Weighted cluster bounds for the Emery model on the Cu₂O₃ ladder

Spin-½ holes move on an infinite one-dimensional lattice with sites A, B, C, D and E in each cell. A and B are copper, and the rest oxygen. Each cell's bonds, with the far end's cell offset in brackets, are of three types:
  α (Cu–O): A–C, B–D, C–A(1), D–B(1), with t = 1, V = 0.5
  β (Cu–O): A–E, B–E, with t = 1, V = 0.5
  γ (O–O): C–E, D–E, C–E(1), D–E(1), with t = 0.5, V = 0
Coordination numbers are 3 for A and B, 4 for C and D, and 6 for E.

  H = Σ_bonds [−t T_ij + V n_i n_j] + Σ_sites [U d_i + ε n_i],

with T_ij = Σ_σ (c†_iσ c_jσ + h.c.), n_i = n_i↑ + n_i↓ and d_i = n_i↑ n_i↓. Here U = 8, ε = 0 on A and B; U = 3, ε = 4 on C, D and E. There are n = 3/5 holes per site, or 3 per cell, and e is the ground-state energy per site. How well do clusters of 2 to 8 sites bound e from below?

Bounds are rounded outwards (lower ones down, upper ones up), and levels are rounded down unless marked “about”. Unless stated otherwise, gaps and percentages come from the printed numbers.

Single bonds. Sharing each site's terms equally among its bonds writes H − μ Σ n_i, with μ = 2, as a sum of two-site operators h.
  α, 4 per cell (1 = A, 2 = C): h = −T_12 + 0.5 n_1 n_2 + (8/3) d_1 + 0.75 d_2 − (2/3) n_1 + 0.5 n_2. With N = 0 to 4 holes the lowest levels are 0, −1/12 − (1/12)√193 ≥ −1.2411, −1.1575, 59/24 − 0.125√73 ≥ 1.3903 and 61/12.
  β, 2 per cell (1 = A, 2 = E): h = −T_12 + 0.5 n_1 n_2 + (8/3) d_1 + 0.5 d_2 − (2/3) n_1 + (1/3) n_2. The levels are 0, −1/6 − 0.5√5 ≥ −1.2848, −1.3648, 25/12 − (1/12)√193 ≥ 0.9256 and 4.5.
  γ, 4 per cell (1 = C, 2 = E): h = −0.5 T_12 + 0.75 d_1 + 0.5 d_2 + 0.5 n_1 + (1/3) n_2. The levels are 0, 5/12 − (1/12)√37 ≥ −0.0903, 0.0761, 4/3 and 35/12.
A cell has ⟨Σ n_i⟩ = 3, so e ≥ [4 × (−1.2411) + 2 × (−1.3648) + 4 × (−0.0903) + 2 × 3]/5 ≥ −0.4111.

Upper bounds come from trial states. Uncorrelated sites, filled at random so as to minimize just the on-site terms, have energy 1. A Hartree–Fock state (local spins up to 0.38, a net spin of 0.10 per site) gives e ≤ 0.3838. Matrix-product states of bond dimension 16, 40 and 100 give e ≤ 0.2938, 0.2771 and 0.2731. A gap is the distance from a lower bound to 0.2731, relative to the energy 1 − 0.2731 = 0.7269 gained over the uncorrelated sites.

Anderson's clusters. Averaging a ground state over the lattice's symmetries keeps its energy and gives equivalent terms equal means. The equivalent sites are A ~ B and C ~ D. So if a cluster operator h has the same total coefficient, for each type of term, as one cell of H − μ Σ n_i, then 5e − 3μ = ⟨h⟩, which is at least the lowest level λ of h over all sectors of particle number and Sᶻ. Each bound has its own best μ, and a cluster's means refer to a mixture of the lowest states of h with the right density. The table gives the lower bound on e when each total is shared equally, and when the shares are optimized. Sites are named by position, so B1 is site B of cell 1.
row | sites | shape | bonds | largest sector | equal weights | optimized | gap | seconds
(a) | A0 C0 E0 | triangle | 1α 1β 1γ | 9 | −0.2002 | −0.2002 | 65% | <0.1
(b) | C0 A1 C1 E1 | two triangles | 2α 1β 2γ | 36 | −0.1030 | −0.1030 | 52% | <0.1
(c) | A0 B0 C0 D0 E0 | two triangles | 2α 2β 2γ | 100 | −0.0703 | −0.0703 | 47% | <0.1
(d) | A0 C0 E0 A1 E1 | two triangles | 2α 2β 2γ | 100 | 0.0378 | 0.0378 | 32% | <0.1
(e) | C0 D0 A1 B1 C1 E1 | three triangles | 3α 2β 3γ | 400 | 0.0241 | 0.0532 | 30% | 0.5
(f) | A0 C0 E0 A1 C1 E1 | three triangles | 3α 2β 3γ | 400 | 0.0249 | 0.0858 | 26% | 0.6
(g) | C0 D0 A1 B1 C1 D1 E1 | four triangles | 4α 2β 4γ | 1225 | 0.0818 | 0.0818 | 26% | 0.6
(h) | A0 B0 C0 D0 E0 A1 B1 E1 | four triangles, 4-ring | 4α 4β 4γ | 4900 | 0.1703 | 0.1703 | 14% | 2
(i) | C0 D0 E0 A1 B1 C1 D1 E1 | four triangles, 4-ring | 4α 2β 6γ | 4900 | 0.0929 | 0.1246 | 20% | 9
With equal weights (e) and (f) each lose to some smaller cluster.

Number the sites as listed, from 1. Row (e) has bonds α 13 24 35, β 36 46, γ 16 26 56. In its certificate, at μ = 3.07, h is the sum over rows of the coefficient times the average of the operators.
operators | equal share | mean at equal shares (uncertified) | optimized coefficient, rounded
T_ij on α bonds, total −4:
  T_13, T_35 | 2/3 | 1.07 | −3.24
  T_24 | 1/3 | 1.00 | −0.76
T_ij on β bonds, total −2:
  T_36 | 1/2 | 0.85 | −1
  T_46 | 1/2 | 0.61 | −1
T_ij on γ bonds, total −2:
  T_16, T_56 | 2/3 | 0.59 | −1.2
  T_26 | 1/3 | 0.51 | −0.8
d_i on A and B, total 16:
  d_3 | 1/2 | 0.11 | 14.29
  d_4 | 1/2 | 0.06 | 1.71
d_i on C and D, total 6:
  d_1, d_5 | 2/3 | 0.02 | 5.43
  d_2 | 1/3 | 0.03 | 0.57
n_i n_j on α bonds, total 2:
  n_1 n_3, n_3 n_5 | 2/3 | 0.23 | 3.71
  n_2 n_4 | 1/3 | 0.27 | −1.71
n_i n_j on β bonds, total 1:
  n_3 n_6 | 1/2 | 0.29 | 2.03
  n_4 n_6 | 1/2 | 0.31 | −1.03
n_i on C and D, total 1.86:
  n_1, n_5 | 2/3 | 0.37 | −0.61
  n_2 | 1/3 | 0.41 | 2.47
n_i on A and B, total −6.14:
  n_3 | 1/2 | 0.93 | −6.96
  n_4 | 1/2 | 0.93 | 0.82
The terms that leave no choice add 3 d_6 + 0.93 n_6.
With 0, 1, 2, … holes the lowest levels are about 0.00, −7.84, −8.938, −8.943, −8.946, −8.14, −7.92, −6.22, −3.94, −0.55, 3.44, 11.04, 30.30. The proved minimum gives e ≥ [−8.9463 + 3.07 × 3]/5 ≥ 0.0527. A separate certificate, not shown, has less rounded coefficients, and its own minimum over all particle numbers gives 0.0532. Equal weights let ⟨T_36⟩ exceed ⟨T_46⟩ by 0.24, and the optimum brings both to about 0.76.

Reweighting (e) gains 0.0291, or 12% of its gap at equal weights. By the unrounded bounds of separate runs, reweighting only d_i gives 24% of that gain, only T_ij gives 19%, only n_i n_j gives 5% and only n_i gives 2%. Reweighting all but d_i gives 56%, all but T_ij gives 96%, all but n_i n_j gives 78% and all but n_i gives 38%.

The gap 0.2199 of (e) splits among the terms of H by the difference of their uncertified means:
term | coefficient per site | mean in the bound | in the best trial state | part of the gap
T_ij on α bonds | −0.8 | 1.010 | 0.691 | 0.255
T_ij on β bonds | −0.4 | 0.759 | 0.824 | −0.026
T_ij on γ bonds | −0.4 | 0.559 | 0.412 | 0.059
d_i on A and B | 3.2 | 0.090 | 0.075 | −0.048
n_i n_j on β bonds | 0.2 | 0.308 | 0.367 | 0.012
n_i on C and D | 1.6 | 0.371 | 0.321 | −0.080
n_i on E | 0.8 | 0.391 | 0.454 | 0.050
Three smaller terms, not listed, make up −0.002.

Result: 0.1703 ≤ e ≤ 0.2731, a gap of 14%. The lower bound comes from row (h), by a separate certificate that is not shown. The best mean-field energy found, 0.3838, is too high by 0.1107 to 0.2135.